Error bounds on the quadrupole moment Θ_zz of CdH₂

CdH₂ is linear, in the order H–Cd–H along z. It has Cd–H = 1.68 Å. Ĥ is the Coulomb Hamiltonian of 4 electrons (18 more are frozen) in 21 orbitals: 3σg² 2σu² of Hartree–Fock (RHF) in def2-TZVP (whose core potential replaces a further 28 electrons, not counted in the labels), and the span of their 19 most occupied MP2 natural virtuals. Its rounded integrals define a finite-basis problem, not the continuum one. Energies are in mEh, with totals counted from E(RHF) = −167.988 Eh. The lowest Fock levels are 3σg −438, 2σu −386, 2πu 193, 4σg 203, 5σg 312 and 3σu 342. Percentages are uncertified weights of vectors in excitations i → a of the RHF determinant (only the largest are listed).

ψ is the lowest of 2419 ¹Ag states (in D₂h), and A is the quadrupole moment Θ_zz, ½Σq(3z² − r²) over all charges q, about the centre of nuclear charge (in ea₀²). Operators are projected on these states. Enclose ⟨A⟩ in ψ from the means E, a and standard deviations σ, Δ of Ĥ, A in trial states φ: the normalized Møller–Plesset wavefunctions through a given order. A sharp floor under the second level may be used. Bounds are rounded outwards. Widths are taken from the printed bounds; other table entries, intermediate steps and diagnostics use unrounded values.

As an exception, ratios quoted in the text come from the printed numbers. Bounds on sin θ and the margin after ± are rounded up, and the worst-case cos θ down.

The one-electron matrix of A has the rounded eigenvalues −19.76, −17.96, …, 2.47, 4.82, and the nuclei and frozen electrons add 18.60. Filling the unrounded ones from either end with 2 pairs gives A₋ = −56.9 ≤ A ≤ A₊ = 33.2. Shell by shell, RHF gives 18.597 (nuclei and frozen electrons) − 2×4.244 (3σg) − 2×8.685 (2σu) ≈ −7.26. The determinant's Δ² = 2×6.45² (3σg → 4σg) + 2×5.45² (2σu → 4σu) + 2×2.67² (2σu → 3σu) + 2×1.34² (3σg → 6σg) + 2×1.34² (3σg → 7σg) + 2×1.03² (2σu → 5σu) + … ≈ 12.9², and its σ² = 324² is 9.9% 3σg 2σu → 3πu 3πg, 5.6% 3σg 2σu → 2πu 2πg and 5.5% 2σu² → 3πu². The second ¹Ag level (75% 3σg → 4σg), rounded down, is β = 315. A verified Cholesky factorization of Ĥ − β plus a rank-one term proves that only ψ lies below it (this step needs the whole matrix, and is not timed below).

Write ψ = φ cos θ + χ sin θ, with χ ⊥ φ. Any admixture of levels above β adds to the spread of φ's energy, so (Temple, Eckart) tan θ ≤ σ/(β − E), which for order 1 is 82.76/(315 + 50.0): at worst, sin θ = 0.222 and cos θ = 0.9750. If B ⪰ 0 has mean b in φ, Cauchy–Schwarz gives ⟨B⟩ ≥ ⟨ψ|B|φ⟩²/b ≥ (b cos θ − Δ sin θ)²/b for a positive bracket (Weinhold). Here a = −7.21 and Δ = 12.33. For B = A + 56.9 the bracket is 49.69×0.9750 − 12.33×0.222 = 45.71, so ⟨A⟩ ≥ −56.9 + 45.71²/49.69 ≈ −14.9. For B = 33.2 − A the bracket is 40.41×0.9750 − 12.33×0.222 = 36.66, so ⟨A⟩ ≤ 33.2 − 36.66²/40.41 ≈ −0.1. Without Δ, the bound a ± (A₊ − A₋) sin θ = −7.21 ± 20.0 is 2.7 times as wide.

The same steps for each trial state, with the milliseconds taken to find it, give:
φ | dimension | ms | E | σ | a | Δ | sin θ ≤ | lower | upper
RHF | 1 | <0.1 | 0.0 | 324 | −7.26 | 12.9 | 0.718 | −44.0 | 24.4
order 1 | 163 | 5 | −50.0 | 82.8 | −7.21 | 12.3 | 0.222 | −14.9 | −0.1
order 2 | 2419 | 9 | −54.4 | 32.1 | −7.08 | 12.1 | 0.0866 | −9.6 | −4.7
order 3 | 2419 | 12 | −55.1 | 14.1 | −6.99 | 12.0 | 0.0380 | −8.0 | −6.0
order 4 | 2419 | 16 | −55.3 | 6.71 | −6.93 | 12.0 | 0.0182 | −7.38 | −6.48
order 6 | 2419 | 23 | −55.3 | 1.81 | −6.88 | 12.0 | 0.00489 | −7.00 | −6.75
order 8 | 2419 | 30 | −55.3 | 0.536 | −6.861 | 12.0 | 0.00145 | −6.897 | −6.826

The RHF value, −7.2598, is first excluded by order 6, and order 8 proves that correlation in this space raises ⟨A⟩ by 0.362 to 0.434 ea₀². ⟨A⟩ is negative, as order 1 is the first to prove. The width at order 8 is 18% of 0.405, the distance from RHF's −7.260 to the uncertified true −6.855.

Diagonalization (uncertified) gives E₀ = −55.31 and ⟨A⟩ = −6.8550, and locates the slack. For some of the trial states, the table compares the bound on sin θ that an exact E₀ would allow with the true value, and then shows what the error χ is made of and how much it changes ⟨A⟩:
φ | E − E₀ | Eckart's √((E − E₀)/(β − E₀)) | true sin θ | χ | cosine of χ and (A − a)φ | linear term, sin 2θ ⟨χ, Aφ⟩ | ⟨A⟩ − a
order 1 | 5.3 | 0.12 | 0.076 | 74% doubles | 0.18 | 0.34 | 0.36
order 2 | 0.90 | 0.050 | 0.035 | 62% doubles | 0.27 | 0.23 | 0.23
order 3 | 0.20 | 0.024 | 0.018 | 56% doubles | 0.31 | 0.13 | 0.13
order 4 | 0.052 | 0.012 | 0.0095 | 54% doubles | 0.33 | 0.075 | 0.075
order 6 | 0.0044 | 0.0035 | 0.0029 | 55% doubles | 0.32 | 0.022 | 0.022

At order 2, the bound on sin θ is 2.5 times the truth: it allows for an error only 370 above E₀, while the root-mean-square excitation is 920. For order 2, (A − a)φ is 96% singles and χ mainly doubles, and taking the two as parallel overstates the linear term 3.7-fold.

With order 8's sin θ ≤ 0.00145, other observables are bounded too:
observable | range | RHF | a | Δ | lower | upper
occupation of 2πu, the number of electrons in that shell | [0, 4] | 0 | 0.01648 | 0.169 | 0.01599 | 0.01698
number of promoted electrons, the total occupation of the orbitals that RHF leaves empty | [0, 4] | 0 | 0.0851 | 0.407 | 0.0839 | 0.0864

Varying Cd–H, with new orbitals, order 8 gives:
Cd–H | β − E | σ | sin θ ≤ | range | a | Δ | lower | upper
1.50 Å | 439 | 0.301 | 0.000687 | [−53.6, 26.2] | −6.050 | 10.5 | −6.065 | −6.035
1.68 Å | 370 | 0.536 | 0.00145 | [−56.9, 33.2] | −6.861 | 12.0 | −6.897 | −6.826
2.00 Å | 271 | 1.37 | 0.00505 | [−60, 42] | −8.56 | 14.5 | −8.71 | −8.41
2.30 Å | 177 | 3.33 | 0.0189 | [−70, 50] | −9.7 | 17.0 | −10.4 | −9.0
2.70 Å | 95 | 9.55 | 0.101 | [−86, 65] | −9.1 | 19.7 | −13.8 | −4.4

So ⟨A⟩ falls at each step up to 2.30 Å.